# A lower bound from separate bonds, with squares for the couplings between them: the π electrons of acrylic acid

Acrylic acid (C₃H₄O₂, SMILES C=CC(=O)O, with its heavy atoms numbered from the left). Bond lengths in Å: C1–C2 1.33; C3–O4 1.20. We keep 6 electrons in 5 atom-centred combinations of RHF/6-31G* orbitals, and freeze the other 32. They are 1 = p(C1), 2 = p(C2), 3 = p(C3), 4 = p(O4), 5 = p(O5). Only the Coulomb integrals (pp|qq) are kept, and the mean field of the others is included in h. Off-diagonal elements of h that are smaller than 20 millihartree are dropped.

H = Σ h_pq E_pq + ½ Σ (pq|rs) (E_pq E_rs − δ_qr E_ps), where E_pq = a†_p↑ a_q↑ + a†_p↓ a_q↓. It is defined by these rounded integrals, in millihartree, with h_pq = h_qp and (pq|rs) = (qp|rs) = (rs|pq). Any others are zero.
h11 = −1366, h22 = −1652, h33 = −2005, h44 = −2000, h55 = −2187, h12 = −152, h23 = −122, h24 = 22, h34 = −178, h35 = −137, h45 = 22
(11|11) = 612, (11|22) = 338, (11|33) = 205, (11|44) = 178, (11|55) = 145, (22|22) = 623, (22|33) = 313, (22|44) = 212, (22|55) = 215, (33|33) = 665, (33|44) = 385, (33|55) = 350, (44|44) = 809, (44|55) = 231, (55|55) = 788

Proved bounds are rounded outwards, the gaps between them come from the printed numbers, and a number after “at most” is rounded up. Means, estimates and other approximate numbers below are rounded one at a time, so a list of them can miss its exact total in the last digit, and one that shows as zero may just be small. The bounds and gains that are used to compare choices come from unrounded coefficients, so a proof with rounded ones can differ from them. Choices that are combined are tuned again together, so their gains do not simply add.

The aim is to bound the lowest energy E of 6 electrons from below, while solving nothing larger than two orbitals. Write E12 for E_pq with p = 1 and q = 2, n1 = E11, T12 = E12 + E21, d1 = n1 (n1 − 1)/2 for double occupation, and |X|² = X†X.

## Choosing the fragments

Keep together pairs of orbitals that form bonds in the Hartree–Fock state, and give each fragment the number of electrons that it has there, rounded:
A: orbitals 1 and 2, joined by h12 = −152, with two electrons
B: orbitals 3 and 4, joined by h34 = −178, with two electrons
C: orbital 5, with two electrons
Solving each bond in the mean field of the rest gives occupations near m = (1, 1, 0.7, 1.3, 2). The potential that these put on each orbital from the other fragments is (664.9, 924.7, 1218, 852, 905.3). Measure each fragment's excess of electrons Q, and each bond's dipole D, from them:
QA = n1 + n2 − 2, QB = n3 + n4 − 2, QC = n5 − 2
DA = (n1 − n2)/2, DB = (n3 − n4)/2 + 0.3

Then, with the mean field's double counting as the constant,
H = −2680.2 + HA + HB + HC + W − 122 T23 + 22 T24 − 137 T35 + 22 T45
HA = −701.1 n1 − 727.3 n2 + 612 d1 + 623 d2 + 338 n1 n2 − 152 T12
HB = −787 n3 − 1148 n4 + 665 d3 + 809 d4 + 385 n3 n4 − 178 T34
HC = −1281.7 n5 + 788 d5
W = 227 QA QB + 180 QA QC + 64 QA DB + 290.5 QB QC − 71 QB DA − 70 QC DA + 119 QC DB − 74 DA DB

## A trial state

Each bond's lowest singlet comes from a 3 × 3 matrix. With the electrons created in the order of their orbitals, up before down, the fragments' states are close to
φA = 31|20⟩ + 50|↑↓⟩ − 50|↓↑⟩ + 34|02⟩, with ⟨HA⟩ ≈ −1285.5 and ⟨DA²⟩ ≈ 0.30
φB = 18|20⟩ + 46|↑↓⟩ − 46|↓↑⟩ + 50|02⟩, with ⟨HB⟩ ≈ −1813.9 and ⟨DB²⟩ ≈ 0.31
φC = |2⟩, with ⟨HC⟩ ≈ −1775.4
From the unrounded means, their product Φ has an energy of about −7555.0. Mixing in a little of what the couplings do to it, in amounts that are tuned numerically with the whole of H, gives
ψ = (1 + 0.08 DA DB − 0.04 E13 + 0.01 E14 + 0.09 E23 + 0.04 E31 + 0.16 E32 + 0.24 E35 − 0.03 E41 − 0.09 E42 − 0.09 E45) Φ
and summing exactly over its determinants shows that E ≤ −7646.6.

## A first bound

Each T lies between −2 and 2, so the hops between fragments contribute at least −606. W has only cross terms, and since 2xy ≥ −x² − y², it becomes a sum of squares once enough of each Q² and D² is added. What is added is subtracted from that fragment's Hamiltonian. The amounts are tuned numerically. A Q² costs nothing so long as the fragment still prefers its own number of electrons, but a D² costs its mean value, so the tuning keeps those small.

Completing squares exactly, with the last Q eliminated, confirms that
W + 225 QA² + 335 QB² + 297 QC² + 43 DA² + 48 DB² ≥ 0.
Subtract from each fragment's Hamiltonian all the terms that were added for it to complete squares, and also μQ, with μ = −191, which changes nothing as the Q add up to zero. Its lowest levels with each number of electrons, rounded down, are then these.

| fragment | 0 | 1 | 2 | 3 | 4 |
| --- | --- | --- | --- | --- | --- |
| A | −1282.0 | −1293.6 | −1298.7 | −1046.1 | −787.8 |
| B | −1726.4 | −1753.3 | −1829.0 | −1757.2 | −1818.4 |
| C | −1570.0 | −1769.7 | −1775.4 | none | none |

Adding the lowest of each gives E ≥ −2680.2 − 606 − 1298.7 − 1829 − 1775.4 = −8189.3.

The lower bound is at most 542.7 below the upper bound. Evaluating each nonnegative part in ψ shows where that slack lies.

| part | slack |
| --- | --- |
| the bound on the hops | 454.2 |
| the quadratic form | 73.7 |
| fragment A, above its lowest level | 2.1 |
| fragment B, above its lowest level | 12.1 |
| fragment C, above its lowest level | 0.6 |

## What to improve

The couplings lower the energy from Φ to ψ by only about 91.6, as they act at second order, while this bound pays for them at first order. The cure is to use squares whose large part gives zero on Φ.

For the hops, it may help to use each bond's bonding and antibonding orbitals, which are nearly full and nearly empty unless the bond is stretched. Name them after the bond, with a star for antibonding. Before normalizing, simple ones are
A = (1, 1) and A* = (1, −1) on orbitals 1 and 2, with ⟨nA*⟩ ≈ 0.09 in φA
B = (3, 4) and B* = (4, −3) on orbitals 3 and 4, with ⟨nB*⟩ ≈ 0.06 in φB
Between the normalized orbitals, the hops are
−(278/√50) T(A, B) − (554/√50) T(A, B*) + (278/√50) T(A*, B) + (554/√50) T(A*, B*) − 64.6 T(B, 5) − 122.8 T(B*, 5)

With the best coefficients, better squares would gain this much (computed, not proved).

| better squares for | gain |
| --- | --- |
| the hops as they stand | 339.4 |
| the hops in terms of bonding and antibonding orbitals | 353.4 |
| the dipoles | 24.5 |

Combined with the dipoles, the two ways of treating the hops would gain about 383.2 and 375.5 in all, when tuned together. Treat the hops as they stand and the dipoles.

Besides rounding, two things can make a proof fall short: its tuning leaves safety margins, and it doesn't split a coupling between two fragments if either unrounded part would be under a fifth of it.

## Squares for the charge transfer

Let [Q > 0] and [Q < 0] project on too many and too few electrons in the fragment of orbital p. Removing an electron from p either starts from Q > 0 or ends at Q < 0, so, summing over spin,
|α a_p [Q > 0] + τ a_q|²/α + |α′ a_p† [Q < 0] − τ a_q†|²/α′ = τ T_pq + α n_p [Q > 0] + (τ²/α) n_q + α′ (2 − n_p) [Q < 0] + (τ²/α′)(2 − n_q).
The terms with α and α′ act only on ionized fragments, whose levels have room to come down. A hop's coefficient can be split into a part τ for each of its ends, to use the room in both fragments. With tuned values, and rounding up,
−74 T23 + 124 n2 [QA > 0] + 44.2 n3 + 169(2 − n2) [QA < 0] + 32.5(2 − n3) ≥ 0
−48 T23 + 75.3 n3 [QB > 0] + 30.6 n2 + 141(2 − n3) [QB < 0] + 16.4(2 − n2) ≥ 0
11 T24 + 24 n2 [QA > 0] + 5.1 n4 + 16(2 − n2) [QA < 0] + 7.6(2 − n4) ≥ 0
11 T24 + 15 n4 [QB > 0] + 8.1 n2 + 43(2 − n4) [QB < 0] + 2.9(2 − n2) ≥ 0
−137 T35 + 272(2 − n5) [QC < 0] + 69.1(2 − n3) ≥ 0
22 T45 + 29.1(2 − n5) [QC < 0] + 16.7(2 − n4) ≥ 0

## Squares for the dispersion

Give half of each product of two dipoles to each of its bonds. The terms of W with a dipole are then Σ D V, where the fields are
VA = −71 QB − 70 QC − 37 DB
VB = 64 QA + 119 QC − 37 DA
D doesn't vanish on a bond's state φ, but the anti-Hermitian current E_pq − E_qp excites φ in nearly the same way. So R = D + y (E_pq − E_qp) nearly annihilates it, when y minimizes the length of Rφ:
RA = DA − 0.32(E12 − E21), with ⟨|RA|²⟩ ≈ 0.001 in φA
RB = DB − 0.33(E34 − E43), with ⟨|RB|²⟩ ≈ 0.013 in φB
The current drops out of the cross term of the square w |R + V/2w|² = w |R|² + D V + V²/4w, because it commutes with V. That replaces D V by −V²/4w, a polarization energy, and subtracts w |R|² from the bond's Hamiltonian. So w can grow until that brings one of the bond's other levels down to φ. Tuning all the coefficients together gives w = 149 for A and w = 204 for B. What is left of W is its terms with two Q, which we call W′.

## The improved bound

Completing squares exactly, with the last Q eliminated, confirms that
W′ − VA²/596 − VB²/816 + 66 QA² + 182 QB² + 133 QC² + 7 DA² + 7 DB² ≥ 0.
Subtract from each fragment's Hamiltonian all the terms that were added for it to complete squares, and also μQ, with μ = −55, which changes nothing as the Q add up to zero. Its lowest levels with each number of electrons, rounded down, are then these.

| fragment | 0 | 1 | 2 | 3 | 4 |
| --- | --- | --- | --- | --- | --- |
| A | −782.6 | −1340.8 | −1347.2 | −1342.7 | −797.2 |
| B | −1476.8 | −2003.8 | −2008.9 | −2004.7 | −1772.2 |
| C | −1244.2 | −1770.8 | −1775.4 | none | none |

Adding the lowest of each gives E ≥ −2680.2 − 1347.2 − 2008.9 − 1775.4 = −7811.7.

The lower bound is at most 165.1 below the upper bound. Evaluating each nonnegative part in ψ shows where that slack lies.

| part | slack |
| --- | --- |
| the squares for T23 | 103.2 |
| the squares for T24 | 24.8 |
| the squares for T35 | 19.6 |
| the squares for T45 | 3.5 |
| the square with RA | 0.9 |
| the square with RB | 3.4 |
| the quadratic form | 4.0 |
| fragment A, above its lowest level | 1.8 |
| fragment B, above its lowest level | 3.5 |
| fragment C, above its lowest level | 0.5 |
| rounding of the total and of the rows above | −0.1 |

## Result

So −7811.7 ≤ E ≤ −7646.6 is proved for this Hamiltonian. The window is 165.1 millihartree wide. Diagonalizing in floating point gives E ≈ −7656.3, which isn't part of the proof.

# The same method for 6 electrons in 5 orbitals of ethenethiol with its C2–S bond stretched to 2.50 Å

Ethenethiol (C₂H₄S, SMILES C=CS, with its heavy atoms numbered from the left), with its C2–S bond stretched from 1.75 to 2.50 Å. Bond lengths in Å: C1–C2 1.32. We keep 6 electrons in 5 atom-centred combinations of RHF/6-31G* orbitals, and freeze the other 26. They are 1 = sp(C2→S), 2 = p(S→C2), 3 = pz(C1), 4 = pz(C2), 5 = pz(S). Only the Coulomb integrals (pp|qq) and the larger exchange integrals (pq|pq) are kept, and the mean field of the others is included in h. Off-diagonal elements of h that are smaller than 20 millihartree are dropped.

H = Σ h_pq E_pq + ½ Σ (pq|rs) (E_pq E_rs − δ_qr E_ps), where E_pq = a†_p↑ a_q↑ + a†_p↓ a_q↓. It is defined by these rounded integrals, in units of 10 millihartree, with h_pq = h_qp and (pq|rs) = (qp|rs) = (rs|pq). Any others are zero.
h11 = −203, h22 = −195, h33 = −149, h44 = −187, h55 = −184, h12 = −14, h34 = −15, h45 = −3
(11|11) = 66, (11|22) = 29, (11|33) = 32, (11|44) = 56, (11|55) = 23, (22|22) = 49, (22|33) = 17, (22|44) = 24, (22|55) = 42, (33|33) = 61, (33|44) = 34, (33|55) = 15, (44|44) = 62, (44|55) = 20, (55|55) = 46
(14|14) = 4, (25|25) = 3

The aim is to bound the lowest energy E of 6 electrons from below, while solving nothing larger than two orbitals.

An exchange integral K = (pq|pq) contributes −½ K n_p n_q − 2K S_p·S_q + K P_pq to H, where S_p is the spin in orbital p and P_pq = (E_pq² + E_qp²)/2 moves a pair. Between fragments, count its first term as part of the Coulomb repulsion.

## Choosing the fragments

Keep together pairs of orbitals that form bonds in the Hartree–Fock state, and give each fragment the number of electrons that it has there, rounded:
A: orbitals 1 and 2, joined by h12 = −14, with two electrons
B: orbitals 3 and 4, joined by h34 = −15, with two electrons
C: orbital 5, with two electrons
Solving each bond in the mean field of the rest gives occupations near m = (0.9, 1.1, 1, 1, 2). The potential that these put on each orbital from the other fragments is (132, 122, 77.5, 115, 100.25). Measure each fragment's excess of electrons Q, and each bond's dipole D, from them:
QA = n1 + n2 − 2, QB = n3 + n4 − 2, QC = n5 − 2
DA = (n1 − n2)/2 + 0.1, DB = (n3 − n4)/2

Then, with the mean field's double counting as the constant,
H = −323 + HA + HB + HC + W − 3 T45 − 8 S1·S4 + 4 P14 − 6 S2·S5 + 3 P25
HA = −71 n1 − 73 n2 + 66 d1 + 49 d2 + 29 n1 n2 − 14 T12
HB = −71.5 n3 − 72 n4 + 61 d3 + 62 d4 + 34 n3 n4 − 15 T34
HC = −83.75 n5 + 46 d5
W = 31.75 QA QB + 31.75 QA QC − 14.5 QA DB + 17.5 QB QC + 22.5 QB DA − 17.5 QC DA − 5 QC DB − 15 DA DB

## A trial state

Each bond's lowest singlet comes from a 3 × 3 matrix. With the electrons created in the order of their orbitals, up before down, the fragments' states are close to
φA = 25|20⟩ + 50|↑↓⟩ − 50|↓↑⟩ + 39|02⟩, with ⟨HA⟩ ≈ −132.83 and ⟨DA²⟩ ≈ 0.29
φB = 32|20⟩ + 50|↑↓⟩ − 50|↓↑⟩ + 32|02⟩, with ⟨HB⟩ ≈ −128.75 and ⟨DB²⟩ ≈ 0.29
φC = |2⟩, with ⟨HC⟩ ≈ −121.50
From the unrounded means, their product Φ has an energy of about −706.09. Mixing in a little of what the couplings do to it, in amounts that are tuned numerically with the whole of H, gives
ψ = (1 + 0.13 DA DB + 0.05 E45) Φ
and summing exactly over its determinants shows that E ≤ −706.46.

## A first bound

Each T lies between −2 and 2, so the hops between fragments contribute at least −6. Each P_pq − 2 S_p·S_q is at least −1, as its two parts act on different occupations, so the exchange contributes at least −7.

Completing squares exactly, with the last Q eliminated, confirms that
W + 23.7 QA² + 29.4 QB² + 26.5 QC² + 19.1 DA² + 13.3 DB² ≥ 0.
Subtract from each fragment's Hamiltonian all the terms that were added for it to complete squares, and also μQ, with μ = −7, which changes nothing as the Q add up to zero. Its lowest levels with each number of electrons, rounded down, are then these.

| fragment | 0 | 1 | 2 | 3 | 4 |
| --- | --- | --- | --- | --- | --- |
| A | −109.00 | −121.70 | −139.45 | −138.10 | −138.00 |
| B | −131.60 | −126.48 | −133.23 | −126.48 | −131.60 |
| C | −120.00 | −117.25 | −121.50 | none | none |

Adding the lowest of each gives E ≥ −323 − 6 − 7 − 139.45 − 133.23 − 121.5 = −730.18.

The lower bound is at most 23.72 below the upper bound.

| part | slack |
| --- | --- |
| the bound on the hops | 5.70 |
| the bound on the exchange | 7.00 |
| the quadratic form | 9.11 |
| fragment A, above its lowest level | 1.21 |
| fragment B, above its lowest level | 0.69 |
| fragment C, above its lowest level | 0.01 |

## What to improve

The couplings lower the energy from Φ to ψ by only about 0.37, as they act at second order, while this bound pays for them at first order.

For the hops, it may help to use each bond's bonding and antibonding orbitals, which are nearly full and nearly empty unless the bond is stretched. Before normalizing, simple ones are
A = (1, 1) and A* = (1, −1) on orbitals 1 and 2, with ⟨nA*⟩ ≈ 0.10 in φA
B = (1, 1) and B* = (1, −1) on orbitals 3 and 4, with ⟨nB*⟩ ≈ 0.09 in φB
Between the normalized orbitals, the hops are
−(3/√2) T(B, 5) + (3/√2) T(B*, 5)

With the best coefficients, better squares would gain this much (computed, not proved).

| better squares for | gain |
| --- | --- |
| the hops as they stand | 4.85 |
| the hops in terms of bonding and antibonding orbitals | 4.56 |
| the exchange | 4.90 |
| the dipoles | 10.04 |

Combined with the exchange and the dipoles, the two ways of treating the hops would gain about 20.85 and 20.75 in all, when tuned together. Treat the hops as they stand, the exchange and the dipoles.

## Squares for the charge transfer

With tuned values, and rounding up,
−T45 + 6.2 n4 [QB > 0] + 0.17 n5 + 1.8(2 − n4) [QB < 0] + 0.56(2 − n5) ≥ 0
−2 T45 + 8(2 − n5) [QC < 0] + 0.5(2 − n4) ≥ 0

## Squares for the exchange

The spin S_p of one orbital in a bond turns the bond's singlet into its triplet. So does the anti-Hermitian spin current S_pq − S_qp, where S_pq = ½ a_p† σ a_q with σ the Pauli matrices. A combination Y of the two annihilates the singlet if, apart from its sign, the current's coefficient is the covalent amplitude divided by the sum of the ionic ones. Rounding that gives
Y2 = S2 + 0.78(S12 − S21)
Y4 = S4 + 0.78(S34 − S43)

The spin of a filled or empty orbital gives zero on Φ as it is, so there Y_p = S_p. For a spin S_r in another fragment, summing over components, |α Y_p + ½ τ S_r|²/α = τ S_p·S_r + α |Y_p|² + (τ²/4α) S_r², and α can grow until an excited level of p's fragment comes down to its ground state. With tuned values, and rounding up,
−8 S1·S4 + 10|Y4|² + 1.6 S1² ≥ 0
−6 S2·S5 + 4.84|Y2|² + 1.86 S5² ≥ 0

Removing a pair from orbital p, with b_p = a_p↓ a_p↑, either starts from Q > 0 in its fragment or ends at Q < −1. With brackets for the projectors on these, and e_p = 1 − n_p + d_p for an empty orbital, the squares |α b_p [Q > 0] + τ b_q|²/α + |α′ b_p† [Q < −1] + τ b_q†|²/α′ give, after rounding up,
3 P14 + 9.4 d1 [QA > 0] + 0.96 d4 + 27 e1 [QA < −1] + 0.34 e4 ≥ 0
P14 + 1.8 d4 [QB > 0] + 0.56 d1 + 7.8 e4 [QB < −1] + 0.13 e1 ≥ 0
3 P25 + 12 e5 [QC < −1] + 0.75 e2 ≥ 0

## Squares for the dispersion

The terms of W with a dipole are then Σ D V, where the fields are
VA = 22.5 QB − 17.5 QC − 7.5 DB
VB = −14.5 QA − 5 QC − 7.5 DA
D doesn't vanish on a bond's state φ, but the anti-Hermitian current E_pq − E_qp excites φ in nearly the same way. So R = D + y (E_pq − E_qp) nearly annihilates it, when y minimizes the length of Rφ:
RA = DA − 0.31(E12 − E21), with ⟨|RA|²⟩ ≈ 0.004 in φA
RB = DB − 0.32(E34 − E43), with ⟨|RB|²⟩ ≈ 0.000 in φB
Tuning all the coefficients together gives w = 26.6 for A and w = 21.4 for B.

## The improved bound

Completing squares exactly, with the last Q eliminated, confirms that
W′ − VA²/106.4 − VB²/85.6 + 21.1 QA² + 24 QB² + 17.7 QC² + 1.2 DA² + 1.5 DB² ≥ 0.
Subtract from each fragment's Hamiltonian all the terms that were added for it to complete squares, and also μQ, with μ = −10, which changes nothing as the Q add up to zero. Its lowest levels with each number of electrons, rounded down, are then these.

| fragment | 0 | 1 | 2 | 3 | 4 |
| --- | --- | --- | --- | --- | --- |
| A | −132.56 | −121.00 | −134.49 | −133.96 | −131.64 |
| B | −128.74 | −129.14 | −130.00 | −129.23 | −119.16 |
| C | −119.92 | −121.58 | −121.84 | none | none |

Adding the lowest of each gives E ≥ −323 − 134.49 − 130 − 121.84 = −709.33.

The lower bound is at most 2.87 below the upper bound.

| part | slack |
| --- | --- |
| the squares for T45 | 0.59 |
| the squares for S1·S4 | 0.84 |
| the squares for P14 | 0.27 |
| the squares for S2·S5 | 0.00 |
| the squares for P25 | 0.07 |
| the square with RA | 0.19 |
| the square with RB | 0.07 |
| the quadratic form | 0.46 |
| fragment A, above its lowest level | 0.23 |
| fragment B, above its lowest level | 0.15 |
| fragment C, above its lowest level | 0.00 |

## Result

So −709.33 ≤ E ≤ −706.46 is proved for this Hamiltonian. The window is 2.87 wide (about 29 millihartree). Diagonalizing in floating point gives E ≈ −706.68, which isn't part of the proof.

# The same method for two C–O σ bonds and one lone pair of 1,4-dioxane

1,4-dioxane (C₄H₈O₂, SMILES C1COCCO1, with its heavy atoms numbered from the left). Bond lengths in Å: C5–O6, C1–O6 1.41. We keep 6 electrons in 5 atom-centred combinations of RHF/6-31G orbitals, and freeze the other 42. They are 1 = sp(C1→O6), 2 = sp(O6→C1), 3 = sp(C5→O6), 4 = sp(O6→C5), 5 = p(O6). Only the Coulomb integrals (pp|qq) and the larger exchange integrals (pq|pq) are kept, and the mean field of the others is included in h.

H = Σ h_pq E_pq + ½ Σ (pq|rs) (E_pq E_rs − δ_qr E_ps), where E_pq = a†_p↑ a_q↑ + a†_p↓ a_q↓. It is defined by these rounded integrals, in units of 10 millihartree, with h_pq = h_qp and (pq|rs) = (qp|rs) = (rs|pq). Any others are zero.
h11 = −246, h22 = −420, h33 = −246, h44 = −420, h55 = −371, h12 = −47, h13 = −10, h14 = −7, h23 = −7, h24 = −18, h34 = −47
(11|11) = 76, (11|22) = 52, (11|33) = 28, (11|44) = 41, (11|55) = 41, (22|22) = 104, (22|33) = 41, (22|44) = 83, (22|55) = 77, (33|33) = 76, (33|44) = 52, (33|55) = 41, (44|44) = 104, (44|55) = 77, (55|55) = 76
(24|24) = 8, (25|25) = 7, (45|45) = 7

The aim is to bound the lowest energy E of 6 electrons from below, while solving nothing larger than two orbitals.

## Choosing the fragments

Keep together pairs of orbitals that form bonds in the Hartree–Fock state, and give each fragment the number of electrons that it has there, rounded:
A: orbitals 1 and 2, joined by h12 = −47, with two electrons
B: orbitals 3 and 4, joined by h34 = −47, with two electrons
C: orbital 5, with two electrons
Solving each bond in the mean field of the rest gives occupations near m = (0.7, 1.3, 0.7, 1.3, 2). The potential that these put on each orbital from the other fragments is (154.9, 278.4, 154.9, 278.4, 248.5). Measure each fragment's excess of electrons Q, and each bond's dipole D, from them:
QA = n1 + n2 − 2, QB = n3 + n4 − 2, QC = n5 − 2
DA = (n1 − n2)/2 + 0.3, DB = (n3 − n4)/2 + 0.3

Then, with the mean field's double counting as the constant,
H = −718.85 + HA + HB + HC + W − 10 T13 − 7 T14 − 7 T23 − 18 T24 − 16 S2·S4 + 8 P24 − 14 S2·S5 + 7 P25 − 14 S4·S5 + 7 P45
HA = −91.1 n1 − 141.6 n2 + 76 d1 + 104 d2 + 52 n1 n2 − 47 T12
HB = −91.1 n3 − 141.6 n4 + 76 d3 + 104 d4 + 52 n3 n4 − 47 T34
HC = −122.5 n5 + 76 d5
W = 47.25 QA QB + 57.25 QA QC − 25.5 QA DB + 57.25 QB QC − 25.5 QB DA − 32.5 QC DA − 32.5 QC DB + 25 DA DB

## A trial state

Each bond's lowest singlet comes from a 3 × 3 matrix. With the electrons created in the order of their orbitals, up before down, the fragments' states are close to
φA = 26|20⟩ + 44|↑↓⟩ − 44|↓↑⟩ + 50|02⟩, with ⟨HA⟩ ≈ −262.22 and ⟨DA²⟩ ≈ 0.39
φB = 26|20⟩ + 44|↑↓⟩ − 44|↓↑⟩ + 50|02⟩, with ⟨HB⟩ ≈ −262.22 and ⟨DB²⟩ ≈ 0.39
φC = |2⟩, with ⟨HC⟩ ≈ −169.00
From the unrounded means, their product Φ has an energy of about −1412.25. Mixing in a little of what the couplings do to it, in amounts that are tuned numerically with the whole of H, gives
ψ = (1 − 0.1 DA DB + 0.02 E13 + 0.02 E14 + 0.04 E23 + 0.05 E24 + 0.02 E31 + 0.02 E32 + 0.04 E41 + 0.05 E42) Φ
and summing exactly over its determinants shows that E ≤ −1412.85.

## A first bound

Each T lies between −2 and 2, so the hops between fragments contribute at least −84. Each P_pq − 2 S_p·S_q is at least −1, as its two parts act on different occupations, so the exchange contributes at least −22.

Completing squares exactly, with the last Q eliminated, confirms that
W + 56.9 QA² + 56.9 QB² + 23.6 QC² + 17.4 DA² + 17.4 DB² ≥ 0.
Subtract from each fragment's Hamiltonian all the terms that were added for it to complete squares, and also μQ, with μ = −19, which changes nothing as the Q add up to zero. Its lowest levels with each number of electrons, rounded down, are then these.

| fragment | 0 | 1 | 2 | 3 | 4 |
| --- | --- | --- | --- | --- | --- |
| A | −267.17 | −249.26 | −269.39 | −246.26 | −268.57 |
| B | −267.17 | −249.26 | −269.39 | −246.26 | −268.57 |
| C | −132.40 | −165.10 | −169.00 | none | none |

Adding the lowest of each gives E ≥ −718.85 − 84 − 22 − 269.39 − 269.39 − 169 = −1532.63.

The lower bound is at most 119.78 below the upper bound.

| part | slack |
| --- | --- |
| the bound on the hops | 83.64 |
| the bound on the exchange | 22.00 |
| the quadratic form | 12.78 |
| fragment A, above its lowest level | 0.67 |
| fragment B, above its lowest level | 0.67 |
| fragment C, above its lowest level | 0.00 |
| rounding of the total and of the rows above | 0.02 |

## What to improve

The couplings lower the energy from Φ to ψ by only about 0.60, as they act at second order, while this bound pays for them at first order.

For the hops, it may help to use each bond's bonding and antibonding orbitals, which are nearly full and nearly empty unless the bond is stretched. Before normalizing, simple ones are
A = (3, 4) and A* = (4, −3) on orbitals 1 and 2, with ⟨nA*⟩ ≈ 0.02 in φA
B = (3, 4) and B* = (4, −3) on orbitals 3 and 4, with ⟨nB*⟩ ≈ 0.02 in φB
Between the normalized orbitals, the hops are
−21.84 T(A, B) + 1.88 T(A, B*) + 1.88 T(A*, B) − 6.16 T(A*, B*)

With the best coefficients, better squares would gain this much (computed, not proved).

| better squares for | gain |
| --- | --- |
| the hops as they stand | 16.41 |
| the hops in terms of bonding and antibonding orbitals | 80.36 |
| the exchange | 18.66 |
| the dipoles | 12.73 |

Combined with the exchange and the dipoles, the two ways of treating the hops would gain about 33.10 and 111.88 in all, when tuned together. Treat the hops in terms of bonding and antibonding orbitals, the exchange and the dipoles.

## Squares for the hops that Pauli's principle blocks

A hop τ T between two nearly full orbitals p and q can hardly act. Summing over spin, |α a_p† − τ a_q†|²/α = τ T_pq + α (2 − n_p) + (τ²/α)(2 − n_q), in which both new terms nearly vanish on Φ. Between two nearly empty orbitals, use |α a_p + τ a_q|²/α in the same way. With α tuned, and rounding up,
−21.84 T(A, B) + 21.89(2 − nA) + 21.8(2 − nB) ≥ 0
−6.16 T(A*, B*) + 6.16 nA* + 6.16 nB* ≥ 0

## Squares for the charge transfer

With tuned values, and rounding up,
1.88 T(A, B*) + 1.88 nA [QA > 0] + 1.89 nB* + 27(2 − nA) [QA < 0] + 0.14(2 − nB*) ≥ 0
1.88 T(A*, B) + 1.88 nB [QB > 0] + 1.89 nA* + 27(2 − nB) [QB < 0] + 0.14(2 − nA*) ≥ 0

## Squares for the exchange

The spin S_p of one orbital in a bond turns the bond's singlet into its triplet. So does the anti-Hermitian spin current S_pq − S_qp, where S_pq = ½ a_p† σ a_q with σ the Pauli matrices. A combination Y of the two annihilates the singlet if, apart from its sign, the current's coefficient is the covalent amplitude divided by the sum of the ionic ones. Rounding that gives
Y2 = S2 + 0.58(S12 − S21)
Y4 = S4 + 0.58(S34 − S43)

With tuned values, and rounding up,
−8 S2·S4 + 11|Y2|² + 1.46 S4² ≥ 0
−8 S2·S4 + 11|Y4|² + 1.46 S2² ≥ 0
−14 S2·S5 + 6.5|Y2|² + 7.55 S5² ≥ 0
−14 S4·S5 + 6.5|Y4|² + 7.55 S5² ≥ 0

Removing a pair from orbital p, with b_p = a_p↓ a_p↑, either starts from Q > 0 in its fragment or ends at Q < −1. With brackets for the projectors on these, and e_p = 1 − n_p + d_p for an empty orbital, the squares |α b_p [Q > 0] + τ b_q|²/α + |α′ b_p† [Q < −1] + τ b_q†|²/α′ give
4 P24 + 11 d2 [QA > 0] + 1.46 d4 + 39 e2 [QA < −1] + 0.42 e4 ≥ 0
4 P24 + 11 d4 [QB > 0] + 1.46 d2 + 39 e4 [QB < −1] + 0.42 e2 ≥ 0
7 P25 + 9.87 e5 [QC < −1] + 4.97 e2 ≥ 0
7 P45 + 9.87 e5 [QC < −1] + 4.97 e4 ≥ 0

## Squares for the dispersion

The terms of W with a dipole are then Σ D V, where the fields are
VA = −25.5 QB − 32.5 QC + 12.5 DB
VB = −25.5 QA − 32.5 QC + 12.5 DA
D doesn't vanish on a bond's state φ, but the anti-Hermitian current E_pq − E_qp excites φ in nearly the same way. So R = D + y (E_pq − E_qp) nearly annihilates it, when y minimizes the length of Rφ:
RA = DA − 0.4(E12 − E21), with ⟨|RA|²⟩ ≈ 0.004 in φA
RB = DB − 0.4(E34 − E43), with ⟨|RB|²⟩ ≈ 0.004 in φB
Tuning all the coefficients together gives w = 34.9 for A and w = 34.9 for B.

## The improved bound

Completing squares exactly, with the last Q eliminated, confirms that
W′ − VA²/139.6 − VB²/139.6 + 31.4 QA² + 31.4 QB² + 39.1 QC² + 2.9 DA² + 2.9 DB² ≥ 0.
Subtract from each fragment's Hamiltonian all the terms that were added for it to complete squares, and also μQ, with μ = 5, which changes nothing as the Q add up to zero. Its lowest levels with each number of electrons, rounded down, are then these.

| fragment | 0 | 1 | 2 | 3 | 4 |
| --- | --- | --- | --- | --- | --- |
| A | −261.46 | −263.52 | −266.65 | −266.53 | −248.73 |
| B | −261.28 | −263.39 | −266.64 | −266.52 | −248.73 |
| C | −166.14 | −167.93 | −169.00 | none | none |

Adding the lowest of each gives E ≥ −718.85 − 266.65 − 266.64 − 169 = −1421.14.

The lower bound is at most 8.29 below the upper bound.

| part | slack |
| --- | --- |
| the squares for T(A, B) | 0.69 |
| the squares for T(A, B*) | 0.21 |
| the squares for T(A*, B) | 0.21 |
| the squares for T(A*, B*) | 0.24 |
| the squares for S2·S4 | 1.21 |
| the squares for P24 | 1.14 |
| the squares for S2·S5 | 0.00 |
| the squares for P25 | 0.47 |
| the squares for S4·S5 | 0.00 |
| the squares for P45 | 0.47 |
| the square with RA | 0.30 |
| the square with RB | 0.30 |
| the quadratic form | 1.38 |
| fragment A, above its lowest level | 0.83 |
| fragment B, above its lowest level | 0.83 |
| fragment C, above its lowest level | 0.00 |
| rounding of the total and of the rows above | 0.01 |

## Result

So −1421.14 ≤ E ≤ −1412.85 is proved for this Hamiltonian. The window is 8.29 wide (about 83 millihartree). Diagonalizing in floating point gives E ≈ −1413.06, which isn't part of the proof.